From DQG towards DQG+T1+T2, one inequality at a time: aluminium trichloride (AlCl₃) with Al–Cl1 at 3.5 Å, (8e, 8o)

The model geometry is planar D3h, with these bond lengths in Å: each Al–Cl 2.08. From there Al–Cl1 is set to 3.5 Å, the pieces moving rigidly. H is the Coulomb Hamiltonian of 8 electrons in the 8 natural orbitals of a ¹A₁ CASSCF/cc-pVDZ solution, with 28 inner orbitals (13 a₁, 2 a₂, 4 b₁, 9 b₂) kept full. This finite model is defined by its integrals in double precision, and its lower bounds say nothing about the continuum.

Orbitals (C2v labels; main atomic weights; outer means beyond the valence shells):
1 (b₁): π(Al–Cl2, Al–Cl3); Cl2/Cl3 3p 89%, Al 3p 10%
2 (a₁): σ(Al–Cl2, Al–Cl3); Cl2/Cl3 3p 72%, Al 3s 14%
3 (b₂): σ(Al–Cl2, Al–Cl3); Cl2/Cl3 3p 84%, Cl2/Cl3 3s 8%
4 (a₁): σ(Al–Cl1); Cl1 3p 66%, Al 3p 16%
5 (a₁): σ*(Al–Cl1); Cl1 3p 33%, Al 3s 31%, Al 3p 25%
6 (a₁): partly outer
7 (b₂): outer
8 (b₁): partly outer

The determinant Φ with occupations |22220000⟩ lies at −1620.4879 hartree. E is H's lowest singlet eigenvalue, in millihartree (mEh) from there, and −E will be called the correlation energy. Starting from the DQG lower bound, how much does each short violated inequality of type T1 or T2 buy?

Energy bounds are rounded outwards (lower ones down, upper ones up). The gaps and percentages that follow come from the printed numbers.

⟨H⟩ is linear in the one- and two-electron density matrices (the moments), so its minimum under conditions that every state obeys is a lower bound, here certified in interval arithmetic. The minimizing moments are called the optimum. With annihilators a, occupations n = a†a and their total N, ⟨B†B⟩ ≥ 0 for any linear combination B of monomials aa (D), a†a† (Q) or a†a (G). For aaa (T1) or a†aa (T2), the three-electron terms cancel in ⟨B†B + BB†⟩ ≥ 0. The moments are spin-invariant, and obey the sum rules ⟨X(N − 8)⟩ = ⟨XS_z⟩ = 0 for X = 1 or a†a.

Full CI (492 ¹A₁ functions) gives a state Ψ with the leading weights |22220000⟩ 0.864, |22202000⟩ 0.118, |21120110⟩ 0.0040, |11220101⟩ 0.0018, |12120011⟩ 0.0016, |22020200⟩ 0.0012 and occupations 1.994, 1.986, 1.985, 1.759, 0.243, 0.014, 0.012, 0.008. Ψ proves E ≤ −75.5360 and is numerically exact, so a lower bound's gap to that is its own slack. DQG gives E ≥ −79.33, a gap of 5.0% of the correlation energy, and DQG+T1+T2 gives E ≥ −75.5912 (0.073%, in 2.2 s). Each step below finds a few monomials that expose a violation in the last optimum, imposes the condition on all their combinations (a small block of its matrix), and minimizes again. Progress is given as a share of the way from DQG to DQG+T1+T2. Moments are uncertified, and those of the DQG optimum include the occupations 1.991, 1.984, 1.984, 1.757, 0.245, 0.016, 0.013, 0.010.

Step 1. The optimum violates T2 on orbitals 1 [π(Al–Cl2, Al–Cl3)], 5 [σ*(Al–Cl1)] and 8 [partly outer]. For B = a†₅↓a₈↑a₁↑ (braces are anticommutators), {B†, B} = n₁↑(1−n₅↓)n₈↑ + (1−n₁↑)n₅↓(1−n₈↑) = n₅↓ − n₁↑n₅↓ + n₁↑n₈↑ − n₅↓n₈↑ has the mean 0.0008 in Ψ, but −0.0010 in that optimum. Then E ≥ −79.30, up by 0.03, and 0.8% of the way.

Step 2. The optimum violates T2 on orbitals 1 [π(Al–Cl2, Al–Cl3)], 7 [outer] and 8 [partly outer]. Take B₁ = a†₈↓a₇↑a₁↑ and B₂ = a†₇↓a₈↑a₁↑.
rounded mean of | Ψ | after step 1
{B₁†, B₁} = n₁↑n₇↑(1−n₈↓) + (1−n₁↑)(1−n₇↑)n₈↓ = n₈↓ + n₁↑n₇↑ − n₁↑n₈↓ − n₇↑n₈↓ | 0.0056 | 0.0054
{B₂†, B₂} = n₁↑(1−n₇↓)n₈↑ + (1−n₁↑)n₇↓(1−n₈↑) | 0.0010 | 0.0001
{B₁†, B₂} = −[n₁↑ + (1−n₁↑)]a†₇↑a†₇↓a₈↓a₈↑ = −a†₇↑a†₇↓a₈↓a₈↑ | −0.0015 | −0.0029
In the last column the cross term's size exceeds the Cauchy–Schwarz limit √(0.0054×0.0001) = 0.0007. For B = B₁ + 2B₂, ⟨B†B + BB†⟩ = 0.0054 + 4×0.0001 − 4×0.0029 = −0.0058, against 0.0036 in Ψ. Then E ≥ −79.17, up by 0.13, and 4.3% of the way.

Step 3. The optimum violates T2 on orbitals 1 [π(Al–Cl2, Al–Cl3)] and 6, 8 [partly outer]. Take B₁ = a†₈↓a₆↑a₁↑ and B₂ = a†₆↓a₈↑a₁↑.
rounded mean of | Ψ | after step 2
{B₁†, B₁} = n₁↑n₆↑(1−n₈↓) + (1−n₁↑)(1−n₆↑)n₈↓ = n₈↓ + n₁↑n₆↑ − n₁↑n₈↓ − n₆↑n₈↓ | 0.0065 | 0.0064
{B₂†, B₂} = n₁↑(1−n₆↓)n₈↑ + (1−n₁↑)n₆↓(1−n₈↑) | 0.0010 | −0.0002
{B₁†, B₂} = −[n₁↑ + (1−n₁↑)]a†₆↑a†₆↓a₈↓a₈↑ = −a†₆↑a†₆↓a₈↓a₈↑ | −0.0018 | −0.0029
The last column's −0.0002 for B₂ is already impossible, and the cross term makes it worse. For B = B₁ + 2B₂, ⟨B†B + BB†⟩ = 0.0064 − 4×0.0002 − 4×0.0029 = −0.0060, against 0.0033 in Ψ. Then E ≥ −79.01, up by 0.16, and 8.6% of the way.

Step 4. The optimum violates T2 on orbitals 1 [π(Al–Cl2, Al–Cl3)], 2 [σ(Al–Cl2, Al–Cl3)] and 8 [partly outer]. Take B₁ = a†₈↓a₂↑a₁↑ and B₂ = a†₂↓a₈↑a₁↑.
rounded mean of | Ψ | after step 3
{B₁†, B₁} = n₁↑n₂↑(1−n₈↓) + (1−n₁↑)(1−n₂↑)n₈↓ = n₈↓ + n₁↑n₂↑ − n₁↑n₈↓ − n₂↑n₈↓ | 0.9884 | 0.9901
{B₂†, B₂} = n₁↑(1−n₂↓)n₈↑ + (1−n₁↑)n₂↓(1−n₈↑) | 0.0007 | 0.0007
{B₁†, B₂} = −[n₁↑ + (1−n₁↑)]a†₂↑a†₂↓a₈↓a₈↑ = −a†₂↑a†₂↓a₈↓a₈↑ | 0.0236 | 0.0412
In the last column the cross term's size exceeds the Cauchy–Schwarz limit √(0.9901×0.0007) = 0.0263. For B = B₁ − 17B₂, ⟨B†B + BB†⟩ = 0.9901 + 289×0.0007 − 34×0.0412 = −0.2084, against 0.3883 in Ψ. Then E ≥ −78.92, up by 0.09, and 11% of the way.

Step 5. The optimum violates T1 on orbitals 3 [σ(Al–Cl2, Al–Cl3)], 5 [σ*(Al–Cl1)], 6 [partly outer] and 7 [outer]. Take B₁ = a₇↑a₅↑a₃↑ and B₂ = a₇↑a₆↑a₃↑.
rounded mean of | Ψ | after step 4
{B₁†, B₁} = n₃↑n₅↑n₇↑ + (1−n₃↑)(1−n₅↑)(1−n₇↑) = 1 − n₃↑ − n₅↑ − n₇↑ + n₃↑n₅↑ + n₃↑n₇↑ + n₅↑n₇↑ | 0.0029 | 0.0030
{B₂†, B₂} = n₃↑n₆↑n₇↑ + (1−n₃↑)(1−n₆↑)(1−n₇↑) | 0.0008 | 0.0011
{B₁†, B₂} = [n₃↑n₇↑ − (1−n₃↑)(1−n₇↑)]a†₅↑a₆↑ = −(1 − n₃↑ − n₇↑)a†₅↑a₆↑ | −0.0010 | −0.0028
In the last column the cross term's size exceeds the Cauchy–Schwarz limit √(0.0030×0.0011) = 0.0018. For B = B₁ + B₂, ⟨B†B + BB†⟩ = 0.0030 + 0.0011 − 2×0.0028 = −0.0015, against 0.0017 in Ψ. Then E ≥ −78.90, up by 0.02, and 12% of the way.

Step 6. The optimum violates T1 on orbitals 2, 3 [σ(Al–Cl2, Al–Cl3)], 5 [σ*(Al–Cl1)], 6 [partly outer] and 7 [outer]. Take B₁ = a₇↑a₅↑a₃↑ and B₂ = a₆↑a₅↑a₂↑.
rounded mean of | Ψ | after step 5
{B₁†, B₁} = n₃↑n₅↑n₇↑ + (1−n₃↑)(1−n₅↑)(1−n₇↑) = 1 − n₃↑ − n₅↑ − n₇↑ + n₃↑n₅↑ + n₃↑n₇↑ + n₅↑n₇↑ | 0.0029 | 0.0034
{B₂†, B₂} = n₂↑n₅↑n₆↑ + (1−n₂↑)(1−n₅↑)(1−n₆↑) | 0.0026 | −0.0001
{B₁†, B₂} = [n₅↑ + (1−n₅↑)]a†₃↑a†₇↑a₆↑a₂↑ = a†₃↑a†₇↑a₆↑a₂↑ | −0.0023 | −0.0018
The last column's −0.0001 for B₂ is already impossible, and the cross term makes it worse. For B = B₁ + 2B₂, ⟨B†B + BB†⟩ = 0.0034 − 4×0.0001 − 4×0.0018 = −0.0042, against 0.0041 in Ψ. Then E ≥ −78.87, up by 0.03, and 12% of the way.

Step 7. The optimum violates T1 on orbitals 2 [σ(Al–Cl2, Al–Cl3)], 4 [σ(Al–Cl1)], 5 [σ*(Al–Cl1)] and 7 [outer]. Take B₁ = a₇↓a₅↑a₂↑ and B₂ = a₇↓a₅↑a₄↑.
rounded mean of | Ψ | after step 6
{B₁†, B₁} = n₂↑n₅↑n₇↓ + (1−n₂↑)(1−n₅↑)(1−n₇↓) = 1 − n₂↑ − n₅↑ − n₇↓ + n₂↑n₅↑ + n₂↑n₇↓ + n₅↑n₇↓ | 0.0044 | 0.0018
{B₂†, B₂} = n₄↑n₅↑n₇↓ + (1−n₄↑)(1−n₅↑)(1−n₇↓) | 0.0005 | 0.0007
{B₁†, B₂} = [n₅↑n₇↓ − (1−n₅↑)(1−n₇↓)]a†₂↑a₄↑ = −(1 − n₅↑ − n₇↓)a†₂↑a₄↑ | −0.0005 | −0.0020
In the last column the cross term's size exceeds the Cauchy–Schwarz limit √(0.0018×0.0007) = 0.0011. For B = B₁ + B₂, ⟨B†B + BB†⟩ = 0.0018 + 0.0007 − 2×0.0020 = −0.0015, against 0.0039 in Ψ. Then E ≥ −78.85, up by 0.02, and 13% of the way.

Step 8. The optimum violates T2 on orbitals 2 [σ(Al–Cl2, Al–Cl3)], 4 [σ(Al–Cl1)] and 5 [σ*(Al–Cl1)]. Take B₁ = a†₄↑a₅↑a₂↑ and B₂ = a†₂↓a₅↑a₄↓.
rounded mean of | Ψ | after step 7
{B₁†, B₁} = n₂↑(1−n₄↑)n₅↑ + (1−n₂↑)n₄↑(1−n₅↑) = n₄↑ − n₂↑n₄↑ + n₂↑n₅↑ − n₄↑n₅↑ | 0.1249 | 0.1230
{B₂†, B₂} = (1−n₂↓)n₄↓n₅↑ + n₂↓(1−n₄↓)(1−n₅↑) | 0.0007 | 0.0001
{B₁†, B₂} = [n₅↑ + (1−n₅↑)]a†₂↑a†₂↓a₄↓a₄↑ = a†₂↑a†₂↓a₄↓a₄↑ | 0.0033 | 0.0100
In the last column the cross term's size exceeds the Cauchy–Schwarz limit √(0.1230×0.0001) = 0.0035. For B = B₁ − 8B₂, ⟨B†B + BB†⟩ = 0.1230 + 64×0.0001 − 16×0.0100 = −0.0306, against 0.1169 in Ψ. Then E ≥ −78.84, up by 0.01, and 13% of the way.

Some later steps, taken in the same way:
step | type | the block's lowest eigenvalue | E ≥ | of the way | gap over −E
10 | T2 | −0.00058 | −78.80 | 14% | 4.3%
15 | T2 | −0.00042 | −78.56 | 21% | 4.0%
20 | T2 | −0.00040 | −78.34 | 26% | 3.7%
30 | T2 | −0.00023 | −78.17 | 31% | 3.5%
40 | T1 | −0.00023 | −78.05 | 34% | 3.3%

At step 10, withdrawing the block of step 1, 2, 3, 4, 5, 6, 7 or 8 would cost under 0.01, 0.10, 0.14, 0.12, 0.04, 0.01, 0.01 or 0.02 mEh. After step 40, the whole matrices still have an eigenvalue of −0.0022 in T1 and −0.0030 in T2.